Classical Heisenberg spins on the trellis lattice, with J₁, J₂, J₂′, J₃ and J₇

The infinite trellis lattice has sites (0,0), (0,1), repeated with periods (2,0) and (1,2), with metric R² = x² + 3y². Each site has a classical unit vector S in three dimensions, and H = Σ J Sᵢ·Sⱼ, counting each pair once, with couplings labelled by symmetry class.

class | R² | example | pairs per site
1 | 3 | (0,0) to (0,1) | 1/2
2 | 4 | (1,−1) to (0,0) | 1
2′ | 4 | (0,0) to (2,0) | 1
3 | 7 | (0,0) to (2,1) | 1
7 | 19 | (0,0) to (4,1) | 1

Bound the ground-state energy per site, E₀, for (J₁, J₂, J₂′, J₃, J₇) = (20, −8, 10, 5, 1), (−4, 2, 1, 2, 1), (12, 2, 2, 2, −1) and (8, −5, −3, 3, −1).

Decimal bounds are rounded outwards (lower ones down, upper ones up). The field that saturates the spins is rounded up, and gaps come from the printed bounds.

The Luttinger–Tisza method relaxes |S| = 1 on every site to ⟨|S|²⟩ = 1 on average. The energy is then a quadratic form in Fourier modes, so E₀ ≥ min λ(k), where λ is the lowest eigenvalue of Λ = ½ Σ J e^(ik·r), summed over the separations r from one sublattice to another. Here k·r = ux + vy, and the sublattices are those of (0,0) and (0,1). The nonzero upper entries are
Λ₁₁ = Λ₂₂ = J₂′ cos 2u
Λ₁₂ = (1/2)J₁ e^(iv) + (1/2)J₂(e^(i(u−v)) + e^(i(−u−v))) + (1/2)J₃(e^(i(2u+v)) + e^(i(−2u+v))) + (1/2)J₇(e^(i(4u+v)) + e^(i(−4u+v)))

Symmetric points of the zone, with some exact eigenvalues, are:
k₁ = (0°, 0°): (2J₂′ − J₁ − 2J₂ − 2J₃ − 2J₇)/2, (J₁ + 2J₂ + 2J₂′ + 2J₃ + 2J₇)/2
k₂ = (0°, 90°): (2J₂ + 2J₂′ − J₁ − 2J₃ − 2J₇)/2, (J₁ − 2J₂ + 2J₂′ + 2J₃ + 2J₇)/2
k₃ = (90°, 45°): (2J₃ − J₁ − 2J₂′ − 2J₇)/2, (J₁ − 2J₂′ − 2J₃ + 2J₇)/2

For (20, −8, 10, 5, 1), in terms of each class's mean C = ⟨Sᵢ·Sⱼ⟩, the energy per site is E = 10C₁ − 8C₂ + 10C₂′ + 5C₃ + C₇ ≥ −34. A squared sum of the spins a, b, c, … of a cluster is never negative, and averaging it over the cluster's symmetry images constrains these means. Brackets give the classes of its pairs. Elaborate squares can do better than simple ones, but are listed only where they match the best bound from λ.
On the equilateral triangle a (1,−1), b (0,0), c (2,0) [ab, ac in class 2; bc in 2′], L₁ = ⟨|b + c − a|²⟩ = 3 − 4C₂ + 2C₂′ ≥ 0.
On the rectangle a (0,0), b (2,0), c (0,1), d (2,1) [ac, bd in 1; ab, cd in 2′; ad, bc in 3], ⟨|a + b + c + d|²⟩ = 4 + 4C₁ + 4C₂′ + 4C₃, so L₂ = 1 + C₁ + C₂′ + C₃ ≥ 0. So E + 18 = 2L₁ + 5L₂ + 5(1 + C₁) + (1 + C₂′) + (1 + C₇) ≥ 0.
In floating point, λ = 2, −14, −16 at the symmetric points. The least found is −16.9104, at k = (76.5°, 90°). A grid of N steps along each reciprocal period misses at most B(2π/N)²/8, where B sums bounds on Λ's second derivatives in those phases. With B = 57/2, the grids N = 8, 64, 8192 (refined only where needed, in interval arithmetic) have the least λ = −16.4375, −16.9072, −16.91038, and so prove E₀ ≥ −18.7, −16.942, −16.9104, in 0.2 s.
Coplanar spins at azimuth k·r + φ on the site at r (one φ for each sublattice), with k = (103.5°, 0°), φ = (0°, 180°), all at polar angle 90° (as whenever none is given), have C = (−1, 0.233445, −0.891007, 0.891007, −0.587785) and E ≤ −16.9103. So −16.9104 ≤ E₀ ≤ −16.9103. Relative to the size of the upper bound, the gaps were 101% (bonds), 6.4% (squares) and 0.00059% (Luttinger–Tisza, all from the grid and rounding). The lower bound used only ⟨|S|²⟩ = 1, so it holds for every mode. The uniform mode has eigenvalue 18, so at magnetization M, E ≥ −16.9104 + 34.9104M², and a field h ≥ 69.83, which adds −hM, saturates the spins.

For (−4, 2, 1, 2, 1), E = −2C₁ + 2C₂ + C₂′ + 2C₃ + C₇ ≥ −8.
On (−2,0), (0,0), (2,1) [ab in 2′; bc in 3; ac in 7], L₃ = ⟨|a + b + c|²⟩ = 3 + 2C₂′ + 2C₃ + 2C₇ ≥ 0.
On the sites of L₁, L₄ = ⟨|a + b + c|²⟩ = 3 + 4C₂ + 2C₂′ ≥ 0.
On the sites of L₂, ⟨|b + c − a − d|²⟩ = 4 − 4C₁ − 4C₂′ + 4C₃, so L₅ = 1 − C₁ − C₂′ + C₃ ≥ 0. So E + 5 = (1/2)L₃ + (1/2)L₄ + L₅ + (1 − C₁) ≥ 0.
Here λ = −2, 0, −4 at the symmetric points. The least found is −5, at k = (60°, 90°).
Coplanar spins with k = (120°, 0°), φ = (0°, 0°) have C = (1, −1/2, −1/2, −1/2, −1/2) and E = −5. So E₀ = −5. The gaps were 60% (bonds) and 0 (squares).

For (12, 2, 2, 2, −1), E = 6C₁ + 2C₂ + 2C₂′ + 2C₃ − C₇ ≥ −13.
On the sites of L₃, L₆ = ⟨|b + c − a|²⟩ = 3 − 2C₂′ + 2C₃ − 2C₇ ≥ 0.
On the sites of L₁, ⟨|2a + b + c|²⟩ = 6 + 8C₂ + 2C₂′, so L₇ = 3 + 4C₂ + C₂′ ≥ 0. So E + 69/8 = (7/4)L₂ + (1/8)L₆ + (1/2)L₇ + (17/4)(1 + C₁) + (3/4)(1 − C₇) ≥ 0.
Here λ = −7, −3, −5 at the symmetric points. The least found is −8.4720, at k = (40.3°, 0°). With B = 191/16, the grids N = 8, 64, 8192 have the least λ = −8.4142, −8.4699, −8.47199, and so prove E₀ ≥ −9.34, −8.485, −8.4720.
Coplanar spins with k = (40.3°, 0°), φ = (0°, 180°) have C = (−1, −0.76267, 0.16333, −0.16333, 0.94665) and E ≤ −8.4719. So −8.4720 ≤ E₀ ≤ −8.4719. The gaps were 53% (bonds), 1.8% (squares) and 0.0012% (Luttinger–Tisza, all from the grid and rounding).

For (8, −5, −3, 3, −1), E = 4C₁ − 5C₂ − 3C₂′ + 3C₃ − C₇ ≥ −16.
On the sites of L₃, ⟨|2b + c − a|²⟩ = 6 − 4C₂′ + 4C₃ − 2C₇, so L₈ = 3 − 2C₂′ + 2C₃ − C₇ ≥ 0. So E + 14 = L₈ + 4(1 + C₁) + 5(1 − C₂) + (1 − C₂′) + (1 + C₃) ≥ 0.
Here λ = −4, −14, 3 at the symmetric points. The least found is −14, at k₂.
Collinear spins with k = (0°, 90°), φ = (0°, 90°) have C = (−1, 1, 1, −1, −1) and E = −14. So E₀ = −14. The gaps were 14% (bonds) and 0 (squares).